29 particles with the Yukawa repulsion exp(−2r)/r in a periodic 2D cell

29 identical classical particles lie in a periodic cell of area 29, which is a 1 : 3 rectangle. They and their images interact by v(r) = exp(−2r)/r. Enclose e₀, the least value of the energy per particle e.

Bounds, including those on the frustration, are rounded outwards (lower ones down, upper ones up). Gaps come from the printed bounds.

The edges are 3.109, 9.327, and the wave exp(2πik·x) with indices (n₁ n₂) has k² = q/87, where q = 9n₁² + n₂². Take Ewald's split v = s + w with s = ∫ exp(−τr²) exp(−1/τ) dτ/√(πτ) over τ > π, and let a hat denote the Fourier transform. Then e = b + ½ Σ s(r) + ½ Σ m ŵ(k). The first sum is over a particle's partners and images, averaged over particles, and the second over k ≠ 0, with m = |Σ exp(2πik·x)|²/841. The constant is b = [ŵ(0) − w(0)]/2 = 0.36505. Both sums are nonnegative, so e₀ ≥ 0.3650.

A Bravais lattice fits if its reciprocal basis has integer indices with determinant ±29. The best found are:
basis | q | first three r (partners) | ½ Σ s | ½ Σ m ŵ | e, at most
(2 −7) (3 4) | 85, 97 | 0.988 (2), 1.056 (2), 1.222 (2) | 0.017680 | 0.015311 | 0.39805
(3 1) (1 10) | 82, 109 | 0.971 (2), 1.119 (2), 1.16 (2) | 0.017811 | 0.015402 | 0.39827
(3 −2) (1 9) | 85, 90 | 0.988 (2), 1.017 (2), 1.343 (2) | 0.01909 | 0.01647 | 0.40061
(1 8) (3 −5) | 73, 106 | 0.916 (2), 1.104 (2), 1.326 (2) | 0.0230 | 0.0195 | 0.4076
The best of 304 numerical descents is lower by 0.00104. A particle's nearest partners average 0.28 at 0.96–0.97, 1.03 at 0.98–1.02, 3.17 at 1.03–1.11, 1.1 at 1.12–1.16, 0.14 at 1.24 and 0.14 at 1.29, and its verified energy gives e₀ ≤ 0.39701.

Following Delsarte and Yudin, move a function g(x) = Σ g_k cos(2πk·x)/29 from the first sum to the second. Both stay nonnegative if g lies below s summed over images and g_k ≥ −ŵ(k), and the bound rises by [g₀ − g(0)]/2. Linear programs find g, and Taylor bounds on boxes prove the inequality. Gaps are relative to the 0.0320 between b and the upper bound. Unused waves have g_k = 0, so their ½ Σ m ŵ is dropped, which is listed for the best trial on the same scale. The relaxed (dual) optimum can give an unused wave an impossible m ≤ −0.002, and the first with k² < 5.5 is named.
q up to | waves | lower bound | gap | dropped | violated | seconds
25 | 28 | 0.3693 | 87% | 46% | m(1 5) = −0.49 | 0.3
58 | 62 | 0.3770 | 63% | 45% | m(2 5) = −0.57 | 0.4
97 | 104 | 0.3818 | 48% | 20% | m(3 6) = −0.035 | 0.7
193 | 202 | 0.39377 | 10% | under 0.1% | m(0 14) = −0.18 | 0.95
292 | 308 | 0.39414 | 9.0% | under 0.1% | m(1 17) = −0.032 | 1.5
436 | 448 | 0.39416 | 8.9% | under 0.1% | m(0 21) = −0.077 | 2.2
So 0.39416 ≤ e₀ ≤ 0.39701.

Some waves of the best certificate, with m averaged over those related by symmetry (uncertified; 0 means zero within the solvers' tolerance):
indices | number | q | k | ŵ | ŵ + g_k | m, relaxed | m, trial
(0 1) | 2 | 1 | 0.107 | 1.19 | 1.22 | 0 | 5×10⁻⁵
(0 2) | 2 | 4 | 0.214 | 0.876 | 0.896 | 0 | 6×10⁻⁶
(0 3) | 2 | 9 | 0.322 | 0.567 | 0.578 | 0 | 3×10⁻⁷
(1 1) | 4 | 10 | 0.339 | 0.524 | 0.531 | 0 | 0.00019
(2 6) | 4 | 72 | 0.910 | 0.0163 | 0.0029 | 0 | 0.0017
(1 8) | 4 | 73 | 0.916 | 0.0155 | 0.00359 | 0 | 0.021
(0 9) | 2 | 81 | 0.965 | 0.0107 | 0 | 0.012 | 0.11
(3 0) | 2 | 81 | 0.965 | 0.0107 | 3.6×10⁻⁵ | 0 | 7×10⁻⁵
(3 1) | 4 | 82 | 0.971 | 0.0102 | 0 | 0.050 | 0.0023
(2 7) | 4 | 85 | 0.988 | 0.00890 | 8.7×10⁻⁵ | 0 | 0.076
(3 2) | 4 | 85 | 0.988 | 0.00890 | 0 | 0.010 | 0.023
(1 9) | 4 | 90 | 1.017 | 0.00709 | 0 | 0.076 | 0.0064
(3 3) | 4 | 90 | 1.017 | 0.00709 | 0 | 0.078 | 0.097
(3 4) | 4 | 97 | 1.056 | 0.00517 | 0 | 0.043 | 0.25
(0 10) | 2 | 100 | 1.072 | 0.00452 | 0 | 0.74 | 0.51
(2 8) | 4 | 100 | 1.072 | 0.00452 | 0 | 0.16 | 0.064
(3 5) | 4 | 106 | 1.104 | 0.00347 | 0 | 0.67 | 0.36
(1 10) | 4 | 109 | 1.119 | 0.00304 | 0 | 0.025 | 0.067
(2 9) | 4 | 117 | 1.160 | 0.00214 | 0 | 0.0051 | 0.012
(3 6) | 4 | 117 | 1.160 | 0.00214 | 0 | 0.019 | 0.060
(0 11) | 2 | 121 | 1.179 | 0.00180 | 0.0015 | 0 | 0.0024
Over all waves, and from unrounded values, the trial's ½ Σ (ŵ + g_k) m is 45% of the gap, with 7% from (1 1), and its pairs' s − g is the rest.

The infinite triangular crystal has e = 0.393543. This cell provably frustrates it, by between 0.00061 and 0.0035 per particle.